The dipole polarizability of a tenth-power sombrero well, in three dimensions

One particle moves in the 3D continuum with H = −½∇² + V and V = −21r⁴/2 + 9r¹⁰/2. The positive function ψ = exp(−r⁶/2) solves Hψ = Eψ with E = 0, and so is the ground state. For W = r cos θ, bound α = 2⟨Wψ|(H − E)⁻¹|Wψ⟩/⟨ψ|ψ⟩ from both sides, using only averages in ψ. Bounds are rounded outwards. Widths are taken from the printed bounds; other table entries, intermediate steps and diagnostics use unrounded values.

As an exception, percentages come from the printed numbers.

The density ψ² has ⟨r²⟩ ≈ 0.636850 and ⟨r⁴⟩ ≈ 0.523410. With u = rψ′/ψ, ⟨u²⟩ ≈ 6.75000, ⟨u²r²⟩ ≈ 8.75669 and ⟨u²r⁴⟩ ≈ 11.9076, and by parts ⟨2urᵏ⟩ = −(k + 3)⟨rᵏ⟩. The angular factor Y = cos θ has mean square 1/3, and −r²∇²Y = 2Y.

For a trial response Fψ, the energy above E is ½⟨|∇F|²⟩, so Hylleraas's principle reads α ≥ ⟨4FW − |∇F|²⟩. With F = f(r)Y this is (1/3)⟨4fr − f′² − 2f²/r²⟩. The best multiple of r gives Kirkwood's α ≥ (1/3)×1.2737²/3.0000 ≈ 0.1802. Adding r³ gives the matrix [3.00000, 3.18425; 3.18425, 5.75751] and source v = (1.27370, 1.04682), so f = 0.5608 r − 0.1283 r³ and α ≥ (1/3)×0.579922 ≈ 0.19330.

From above, take any flow J that carries the induced charge, −∇·(ψ²J) = 2ψ²W. Then ⟨4FW − |∇F|²⟩ = ⟨|J|² − |J − ∇F|²⟩, so α ≤ ⟨|J|²⟩ (Thomson's principle), with no need for a gap. For J = aY r̂ + br∇Y, any a(r) fixes 2b = 2r² + ra′ + (2 + 2u)a, and α ≤ (1/3)⟨a² + 2b²⟩. A purely angular flow gives α ≤ (2/3)⟨r⁴⟩ ≈ 0.3490. For a = c, the bound is (1/6)[2.09364 − 2×3.82110c + Bc²], with B = 4×6.75000 − 6 ≈ 21.0000. At c ≈ 0.1820 it is α ≤ 0.2331. Two terms have B = [21.0000, 22.2897; 22.2897, 27.7407] and the source 3v, so a = 0.4200 − 0.2242 r² and α ≤ 0.19886.

With n terms on each side (powers 1, 3, 5, 7, … in f, and one lower in a):
n | ms | α ≥ | α ≤ | width/α
1 | 0.7 | 0.180 | 0.234 | 28%
2 | 2 | 0.1933 | 0.1989 | 2.9%
3 | 4 | 0.19378 | 0.19406 | 0.14%
4 | 6 | 0.1937897 | 0.1937939 | 0.0022%
6 | 13 | 0.19379017 | 0.19379108 | 0.00047%
8 | 25 | 0.1937901976 | 0.1937902009 | 1.7×10⁻⁶%

Before rounding, the width is exactly ⟨|J − ∇F|²⟩. The flow accounts for 74% of it at n = 1 and 91% at n = 2. Kirkwood's value, 0.180257, is 7.0% too low. Read backwards with the last row, Unsöld's α ≤ 2⟨W²⟩/Δ limits the gap Δ from E to this channel's spectrum to at most 2.191.